Delsarte–Yudin bounds for 25 particles on the sphere S² with the harmonic contact repulsion max(0, 1 − r/1.7)²

N = 25 classical particles lie on the unit sphere in ℝ³, and r is the chord between two. The energy E sums max(0, 1 − r/1.7)² over all 300 pairs, and E₀ is its minimum. Particles may coincide.

Bounds are rounded outwards (lower ones down, upper ones up). Gaps and the slack on the trial come from the printed bounds.

Write max(0, 1 − r/1.7)² as f(t), with t = x·y = 1 − r²/2. The zonal polynomials of S² are P₁ = t, P₂ = (3t² − 1)/2, P₃ = (5t³ − 3t)/2, P₄ = (35t⁴ − 30t² + 3)/8, P₅ = (63t⁵ − 70t³ + 15t)/8, … By the addition theorem, each structure factor S_k = 1 + (2/25) Σ_pairs P_k(t) is a sum of squares. For h = Σ c_k P_k,
E = 312.5 c₀ − 12.5 h(1) + Σ_pairs (f − h) + 12.5 Σ_(k≥1) c_k S_k,
so E₀ ≥ 312.5 c₀ − 12.5 h(1) if h ≤ f and c₁, c₂, … ≥ 0. Numerically f = 0.120 + 0.257 P₁ + 0.215 P₂ + 0.112 P₃ + 0.0569 P₄ + 0.0411 P₅ + 0.0294 P₆ + 0.0203 P₇ + 0.0168 P₈ + … No coefficient with 1 ≤ k ≤ 20 is below −10⁻⁵.

Linear programs find h, and interval arithmetic proves h ≤ f. The dual optimum (uncertified) gives a particle w partners at each contact point t, and its first negative S_k shows the least degree worth trying next.
degree | t (w) with w ≥ 0.01 | f(t) | lower bound | next S_k ≤ −0.002 (k ≤ 30) | seconds
1 | −0.042 (24) | 0.023 | 6.8 | S₂ = −11 | 0.03
2 | −1 (6), 0.275 (18) | 0, 0.085 | 19.20 | S₃ = −11 | 0.04
3 | −0.614 (10.7), −0.418 (1.3), 0.506 (12) | 0, 9×10⁻⁵, 0.172 | 25.97 | S₄ = −7.2 | 0.05
4 | −1 (2.6), −0.331 (12.1), 0.605 (9.3) | 0, 0.002, 0.228 | 26.651 | S₅ = −7.2 | 0.06
5 | −0.791 (6.4), −0.07 (10.4), 0.674 (7.2) | 0, 0.019, 0.276 | 27.191 | S₆ = −4.6 | 0.04
7 | −1 (0.86), −0.768 (4.5), −0.329 (6.2), 0.209 (7), 0.725 (5.4) | 0, 0, 0.002, 0.068, 0.318 | 27.4834 | S₁₁ = −2.9 | 0.06
11 | −0.97 (1.3), −0.731 (4.5), −0.293 (6.1), 0.227 (6.7), 0.727 (5.3) | 0, 0, 0.003, 0.072, 0.32 | 27.4908 | S₁₂ = −3.9 | 0.07
15 | −1 (1), …, −0.08 (3.6), 0.226 (4.1), 0.437 (1.7), 0.736 (4.9) | 0, …, 0.018, 0.072, 0.141, 0.328 | 27.5128 | S₁₇ = −0.65 | 0.09
30 | −0.998 (0.78), …, 0.147 (2.9), 0.329 (3), 0.462 (0.84), 0.74 (4.8) | 0, …, 0.054, 0.101, 0.152, 0.332 | 27.5142 | – | 0.1

The best of 300 descents has, numerically, the point group C2, 13 kinds of site and the Delaunay coordinations 5 (×12), 6 (×13), with t from −0.999 to 0.787. Its S_k start 3.4×10⁻⁶, 6.6×10⁻⁵, 0.00075, 0.0033, 0.013, 0.010, 0.17, 1.7. Its verified energy gives 27.5142 ≤ E₀ ≤ 27.5498. Random positions average 36.125, so the correlation energy (the amount that the upper bound saves) is 8.575. Relative to the correlation energy, the gap is 242% at degree 1, 97% at 2, 18% at 3, 10% at 4, 4.2% at 5, 0.77% at 7, 0.69% at 11, 0.43% at 15 and 0.42% at 30.

A short certificate is exactly
h = 0.116049 + 0.24494 P₁ + 0.19657 P₂ + 0.08972 P₃ + 0.03249 P₄ + 0.01652 P₅ + 0.00621 P₆ + 0.00014 P₇,
with h ≤ f proved on 24 subintervals. It has h(1) = 0.702639 against f(1) = 1, so E₀ ≥ 27.4823. Its slack on the trial is 0.0675. From unrounded values, the S_k supply 9.2% of that, including S₅ (4.1%). The table shares out the rest, assigning the trial's pairs to the nearest local minimum of f − h.
t | P₁, P₂, P₃, P₄, P₅, P₆, P₇ | f | h | pairs | share of slack
−1 | −1, 1, −1, 1, −1, 1, −1 | 0 | −0.000001 | 22 | 7.8%
−0.767 | −0.767, 0.382, 0.022, −0.317, 0.42, −0.326, 0.105 | 0 | −0.000006 | 50 | 20.5%
−0.329 | −0.329, −0.338, 0.404, 0.02, −0.336, 0.185, 0.174 | 0.001679 | 0.001676 | 62 | 20.5%
0.209 | 0.209, −0.434, −0.291, 0.22, 0.315, −0.062, −0.294 | 0.067669 | 0.067668 | 97 | 18.4%
0.725 | 0.725, 0.288, −0.135, −0.387, −0.398, −0.206, 0.064 | 0.317817 | 0.317810 | 69 | 23.6%

The same h gives E₀ ≥ 0.0580245N² − 0.3513195N for every N.
N | lower | upper
23 | 22.6146 | 22.6741
24 | 24.9904 | 25.0490
25 | 27.4823 | 27.5498
26 | 30.0902 | 30.1600
27 | 32.8142 | 32.8834